Spin-polarized electrons in the n = 2 Landau level at ν = 1/5 with Thomas–Fermi repulsion: bounds in the thermodynamic limit

Spin-polarized electrons are restricted to the n = 2 Landau level of the infinite plane, at filling ν = 1/5. In units of the magnetic length ℓ and e²/ℓ, the potential's Fourier transform is 2πf(q)/q with f = q/(1/2 + q), the level's form factor is F(q) exp(−q²/4) with F = 1 − q² + (1/8) q⁴, and a uniform background cancels the q = 0 term. Bound e, the least energy per particle of a translation-invariant state.

Bounds are rounded outwards (lower ones down, upper ones up). Gaps come from the printed numbers.

A full level has the exchange energy −X, with X = ½∫ f F² exp(−q²/2) dq ≈ 0.20827 (rounded up), and uniform Hartree–Fock has e₀ = −νX ≈ −0.0417. Fourier components b_G of the local filling add Σ b_G² U(G)/(2ν), where U is the direct minus the exchange potential. These periodic states (the crystals are triangular), averaged over translations, bound e from above. Each shows its first shells with |b_G| > 0.002, with U at the unrounded G, and r collects the other shells and the rounding.
Stripes of wave number 1.05, G ≈ 1.05, 2.10, 3.15: e₀ + (5/2)·[2·0.187²·(−0.142) + 2·0.151²·(−0.079) + 2·0.101²·(−0.076) + r] ≤ −0.080, with r ≈ −0.0004.
Electron crystal, G ≈ 1.20, 2.09, 2.41: e₀ + (5/2)·[6·0.139²·(−0.125) + 6·0.067²·(−0.079) + 6·0.047²·(−0.087) + r] ≤ −0.0868, with r ≈ −0.0003.
Two-electron bubbles, G ≈ 0.85, 1.48, 1.70: e₀ + (5/2)·[6·0.137²·(−0.115) + 6·0.053²·(−0.083) + 6·0.027²·(−0.068) + r] ≤ −0.083, with r ≈ −0.002.
Three-electron bubbles, G ≈ 0.70, 1.20, 1.39: e₀ + (5/2)·[6·0.136²·(−0.025) + 6·0.050²·(−0.125) + 6·0.023²·(−0.095) + r] ≤ −0.059, with r ≈ −0.002.

The pair projector on relative angular momentum m has the Fourier transform 4π L_m(q²) exp(−q²/2), with Laguerre's L_m. A positive-definite interaction costs at least its Hartree energy less its self-energy, which for that projector is ν − (−1)^m per particle. Pairs with even m don't occur, so their energies can be changed freely, and the others can be lowered. So add any pair energies w_m with w_m ≤ 0 for odd m and P(q) = f F² + 2q Σ w_m L_m(q²) ≥ 0 for q ≥ 0. Then e ≥ −X − (4/5) Σ_even w_m + (6/5) Σ_odd w_m.
With w₀, …, w₆ = −0.0693, 0, −0.0385, −0.0139, −0.0557, −0.0096, 0, Σ w_m L_m(x) = −0.187 + 0.3895 x − 0.5104 x²/2! + 0.3327 x³/3! − 0.1037 x⁴/4! + 0.0096 x⁵/5!, at x = q². An exact root count shows P ≥ 0, with local minima of 7.1×10⁻⁵ at q ≈ 1.11, 0.0010 at q ≈ 2.31 and 0.033 at q ≈ 3.65. So e ≥ −0.20827 + (−4/5)·(−0.1635) + (6/5)·(−0.0235) ≥ −0.1057.
With w₀, …, w₈ = −0.07562, 0, −0.04161, −0.01691, −0.06026, −0.01307, −0.00358, −0.00078, 0.00001, Σ w_m L_m(x) = −0.21182 + 0.4672 x − 0.6544 x²/2! + 0.48699 x³/3! − 0.20591 x⁴/4! + 0.05037 x⁵/5! − 0.00876 x⁶/6! + 0.0007 x⁷/7! + 0.00001 x⁸/8!, at x = q². An exact root count shows P ≥ 0, with local minima of 2.2×10⁻⁵ at q ≈ 1.18, 0.00013 at q ≈ 2.22, 0.0063 at q ≈ 3.31 and 1.1 at q ≈ 4.55. So e ≥ −0.20827 + (−4/5)·(−0.18106) + (6/5)·(−0.03076) ≥ −0.1004.

The table gives the best such bound, with w_m to six places, as more m are used, so its rows are separate certificates that can beat the more coarsely rounded working above. It also describes the dual optimum (uncertified): the rings where P = 0, which carry all its structure factor, and its pairs per particle in each channel, which would be 2/5 without correlations.
m ≤ | e ≥ | gap | first rings, q | pairs, m = 1, 3, … | time
0 | −0.2083 | 269% | – | – | 30 ms
2 | −0.2083 | 269% | – | – | 0.2 s
4 | −0.2083 | 269% | – | – | 0.2 s
6 | −0.1056 | 42% | 1.11, 2.31, 3.66 | 0.21, 0, 0 | 0.1 s
8 | −0.1003 | 30% | 1.18, 2.22, 3.32 | 0.04, 0, 0, 0 | 0.1 s
12 | −0.1002 | 30% | 1.21, 2.25, 3.35 | 0.01, 0, 0, 0 | 0.2 s
20 | −0.1001 | 29% | 1.18, 2.18, 2.73 | 0.04, 0, 0, 0 | 0.5 s
32 | −0.1000 | 29% | 1.17, 2.09, 2.41 | 0.05, 0, 0, 0 | 1 s
So −0.1000 ≤ e ≤ −0.0868, with the lower bound from the row m ≤ 32, whose own certificate isn't printed. Gaps are shares of e₀ − (−0.0868) = 0.0451, and include the trial state's error.

Other fillings, with m ≤ 20:
ν | e ≥ | e ≤ | best state tried
1/6 | −0.0917 | −0.0833 | electron crystal
1/4 | −0.1106 | −0.0983 | two-electron bubbles
1/3 | −0.1273 | −0.1113 | two-electron bubbles
2/5 | −0.1399 | −0.1205 | three-electron bubbles
1/2 | −0.1529 | −0.1349 | stripes of wave number 1